Is the CCSD density matrix that of any state? HBAsH with B–As at 2.6 Å, (8e, 8o)

The model geometry is planar Cs, with these bond lengths in Å: B–As 1.80; B–H1 1.19; As–H2 1.69. Angles: As–B–H1 180°, H2–As–B 47°. From there B–As is set to 2.6 Å, the pieces moving rigidly. H is the Coulomb Hamiltonian of 8 electrons in the 8 natural orbitals of a ¹A′ CASSCF/cc-pVDZ solution, with 16 inner orbitals (12 a′, 4 a″) kept full. This finite model is defined by its integrals in double precision, and its lower bounds say nothing about the continuum.

Orbitals (Cs labels; main atomic weights):
1 (a′): mainly s; As 4s 87%, H2 1s 8%
2 (a′): σ(As–H2); As 4p 42%, H2 1s 40%
3 (a′): σ(B–As); As 4p 49%, B 2s 26%
4 (a″): π(B–As); As 4p 70%, B 2p 30%
5 (a″): π*(B–As); B 2p 68%, As 4p 30%
6 (a′): σ*(B–As); As 4p 49%, B 2s 22%
7 (a′): σ*(As–H2); As 4p 53%, B 2p 20%
8 (a′): mixed; B 2p 57%, H2 1s 25%, non-valence 10%

The determinant Φ with occupations |22220000⟩ lies at −2259.7915 hartree. E is H's lowest singlet eigenvalue, in millihartree (mEh) from there, and −E will be called the correlation energy. Which positivity conditions do the CCSD moments break, and does that take the CCSD energy below E?

Energy bounds are rounded outwards (lower ones down, upper ones up), and the Hartree–Fock, MP2, CCSD and CCSD(T) energies towards E. The bounds' gaps, and the percentages that follow, come from the printed numbers.

⟨H⟩ is linear in the one- and two-electron density matrices (the moments), so its minimum under conditions that every state obeys is a lower bound, here certified in interval arithmetic. The minimizing moments are called the optimum. With annihilators a, occupations n = a†a and their total N, ⟨B†B⟩ ≥ 0 for any linear combination B of monomials aa (D), a†a† (Q) or a†a (G). For aaa (T1) or a†aa (T2), the three-electron terms cancel in ⟨B†B + BB†⟩ ≥ 0. The moments are spin-invariant, and obey the sum rules ⟨X(N − 8)⟩ = ⟨XS_z⟩ = 0 for X = 1 or a†a.

Full CI (924 ¹A′ functions) gives a state Ψ with the leading weights |22220000⟩ 0.801, |22202000⟩ 0.054, |22111100⟩ 0.048, |22020200⟩ 0.027, |21211010⟩ 0.0079, |21120110⟩ 0.0067. Ψ proves E ≤ −132.76 and is numerically exact, so a lower bound's gap to that is its own slack. MP2, CCSD (iterated from the CISD amplitudes) and CCSD(T) are floating-point values for the same H, on the restricted Hartree–Fock solution that Φ relaxes to. Its HOMO–LUMO gap is 0.32 hartree. In mEh from Φ, it lies at −18.12, MP2 at −87.89, CCSD at −124.86 and CCSD(T) at −132.98.

The CCSD moments are symmetrized matrix elements between its left (Λ) and right states. They obey the sum rules and give its energy, but since the two states differ, squares need not be positive. Like the optima, they are uncertified. In this selection, n with no arrow counts both spins, and S is an orbital's spin.
rounded mean of | Ψ | CCSD | DQG+T1+T2 | DQG
n₁ | 1.990 | 1.992 | 1.989 | 1.976
n₂ | 1.935 | 1.944 | 1.931 | 1.925
n₃ | 1.845 | 1.865 | 1.836 | 1.827
n₄ | 1.796 | 1.871 | 1.788 | 1.776
n₅ | 0.208 | 0.131 | 0.215 | 0.217
n₆ | 0.150 | 0.131 | 0.158 | 0.166
n₇ | 0.049 | 0.043 | 0.053 | 0.069
n₈ | 0.027 | 0.023 | 0.029 | 0.044
a†₅↑a†₅↓a₄↓a₄↑ | −0.230 | −0.172 | −0.228 | −0.231
a†₆↑a†₆↓a₃↓a₃↑ | −0.174 | −0.158 | −0.178 | −0.181
a†₇↑a†₇↓a₂↓a₂↑ | −0.087 | −0.083 | −0.089 | −0.100
S₅·S₆ | −0.034 | −0.037 | −0.037 | −0.045
S₃·S₄ | −0.034 | −0.037 | −0.037 | −0.045

An eigenvalue is the least value of a condition's mean square over B with coefficients of norm 1. For the CCSD moments:
condition | eigenvalue | its operator B
D | −0.0033 | 0.94 a₅↓a₅↑ − 0.28 a₆↓a₆↑ + 0.16 a₄↓a₄↑ + …
Q | −0.0035 | 0.96 a†₄↑a†₄↓ − 0.18 a†₃↑a†₃↓ + 0.17 a†₅↑a†₅↓ + …
G | −0.0057 | 0.53 a†₄↑a₅↑ + 0.53 a†₄↓a₅↓ − 0.43 a†₃↑a₆↑ − 0.43 a†₃↓a₆↓ − 0.11 a†₂↑a₇↑ + …
T1 | −0.0022 | 0.42 a₆↓a₆↑a₄↑ − 0.39 a₅↑a₃↓a₃↑ − 0.38 a₆↓a₄↑a₃↑ + 0.36 a₆↑a₄↑a₃↓ − 0.27 a₅↓a₅↑a₄↑ + …
T2 | −0.0095 | 0.46 n₅↑a₄↑ − 0.31 a†₃↓a₆↓a₄↑ − 0.30 a†₃↑a₆↑a₄↑ + 0.28 n₅↓a₄↑ + 0.28 a†₄↓a₅↓a₄↑ + …

CCSD violates D, for example on orbitals 4 [π(B–As)], 5 [π*(B–As)] and 6 [σ*(B–As)]. Take B₁ = a₄↓a₄↑, B₂ = a₅↓a₅↑ and B₃ = a₆↓a₆↑.
rounded mean of | Ψ | CCSD
B₁†B₁ = n₄↑n₄↓ | 0.8655 | 0.9033
B₂†B₂ = n₅↑n₅↓ | 0.0719 | 0.0330
B₃†B₃ = n₆↑n₆↓ | 0.0403 | 0.0309
B₁†B₂ = a†₄↑a†₄↓a₅↓a₅↑ | −0.2295 | −0.1716
B₁†B₃ = a†₄↑a†₄↓a₆↓a₆↑ | −0.0323 | −0.0489
B₂†B₃ = a†₅↑a†₅↓a₆↓a₆↑ | 0.0167 | 0.0195
For B = B₁ + 5B₂ − 2B₃, the last column gives ⟨B†B⟩ = 0.9033 + 25×0.0330 + 4×0.0309 − 10×0.1716 + 4×0.0489 − 20×0.0195 = −0.0585, against 0.3244 in Ψ.

CCSD violates Q, for example on orbitals 3 [σ(B–As)], 4 [π(B–As)] and 5 [π*(B–As)]. Take B₁ = a†₅↑a†₅↓, B₂ = a†₃↑a†₃↓ and B₃ = a†₄↑a†₄↓.
rounded mean of | Ψ | CCSD
B₁†B₁ = (1−n₅↑)(1−n₅↓) = 1 − n₅↑ − n₅↓ + n₅↑n₅↓ | 0.8634 | 0.9023
B₂†B₂ = (1−n₃↑)(1−n₃↓) = 1 − n₃↑ − n₃↓ + n₃↑n₃↓ | 0.0438 | 0.0337
B₃†B₃ = (1−n₄↑)(1−n₄↓) = 1 − n₄↑ − n₄↓ + n₄↑n₄↓ | 0.0698 | 0.0320
B₁†B₂ = a₅↓a₅↑a†₃↑a†₃↓ = a†₃↑a†₃↓a₅↓a₅↑ | −0.0513 | −0.0574
B₁†B₃ = a₅↓a₅↑a†₄↑a†₄↓ = a†₄↑a†₄↓a₅↓a₅↑ | −0.2295 | −0.1716
B₂†B₃ = a₃↓a₃↑a†₄↑a†₄↓ = a†₄↑a†₄↓a₃↓a₃↑ | 0.0183 | 0.0196
For B = B₁ − B₂ + 5B₃, the last column gives ⟨B†B⟩ = 0.9023 + 0.0337 + 25×0.0320 + 2×0.0574 − 10×0.1716 − 10×0.0196 = −0.0612, against 0.2768 in Ψ.

CCSD violates G, for example on orbitals 3 [σ(B–As)], 4 [π(B–As)], 5 [π*(B–As)] and 6 [σ*(B–As)]. Take B₁ = a†₅↑a₄↓, B₂ = a†₆↑a₃↓ and B₃ = a†₄↑a₅↓.
rounded mean of | Ψ | CCSD
B₁†B₁ = n₄↓(1−n₅↑) = n₄↓ − n₄↓n₅↑ | 0.8719 | 0.9081
B₂†B₂ = n₃↓(1−n₆↑) = n₃↓ − n₃↓n₆↑ | 0.8948 | 0.9026
B₃†B₃ = (1−n₄↑)n₅↓ = n₅↓ − n₄↑n₅↓ | 0.0782 | 0.0377
B₁†B₂ = a†₄↓a₅↑a†₆↑a₃↓ = −a†₄↓a†₆↑a₅↑a₃↓ | 0.0383 | 0.0310
B₁†B₃ = a†₄↓a₅↑a†₄↑a₅↓ = −a†₄↑a†₄↓a₅↓a₅↑ | 0.2295 | 0.1716
B₂†B₃ = a†₃↓a₆↑a†₄↑a₅↓ = −a†₃↓a†₄↑a₆↑a₅↓ | 0.0923 | 0.0877
For B = 2B₁ + B₂ − 10B₃, the last column gives ⟨B†B⟩ = 4×0.9081 + 0.9026 + 100×0.0377 + 4×0.0310 − 40×0.1716 − 20×0.0877 = −0.1890, against 1.3296 in Ψ.

The lower bounds L are:
conditions | L | gap over −E | seconds
DQ | −1029.79 | 676% | 0.2
DQG | −155.48 | 17% | 0.2
DQG+T1 | −144.30 | 8.7% | 0.6
DQG+T1+T2 | −135.10 | 1.8% | 4.1
Each comes with an identity ⟨H⟩ − L = a sum of squares, which holds for any moments that obey the sum rules. Split by condition, the certificates found give, in mEh:
certificate | moments | D | Q | G | T1 | T2 | rounding | ⟨H⟩ − L
DQ | Ψ | 458.45 | 438.57 | – | – | – | 0.01 | 897.03
DQ | CCSD | 463.08 | 441.84 | – | – | – | 0.01 | 904.93
DQG | Ψ | 3.06 | 3.90 | 15.75 | – | – | 0.01 | 22.72
DQG | CCSD | 3.39 | 4.34 | 22.88 | – | – | 0.01 | 30.62
DQG+T1 | Ψ | 0.47 | 0.95 | 5.00 | 5.10 | – | 0.02 | 11.54
DQG+T1 | CCSD | 0.83 | 1.47 | 12.75 | 4.39 | – | 0.00 | 19.44
DQG+T1+T2 | Ψ | 0.10 | 0.06 | 0.58 | 0.00 | 1.59 | 0.01 | 2.34
DQG+T1+T2 | CCSD | 0.35 | 0.45 | 2.59 | 0.00 | 6.85 | 0.00 | 10.24

CCSD is at least 7.90 mEh above E (about 6.0% of −E), although no state has its moments. CCSD(T) lies within the last pair of printed bounds, which do not say on which side of E it is. MP2 is at least 44.87 mEh above E (about 34% of −E).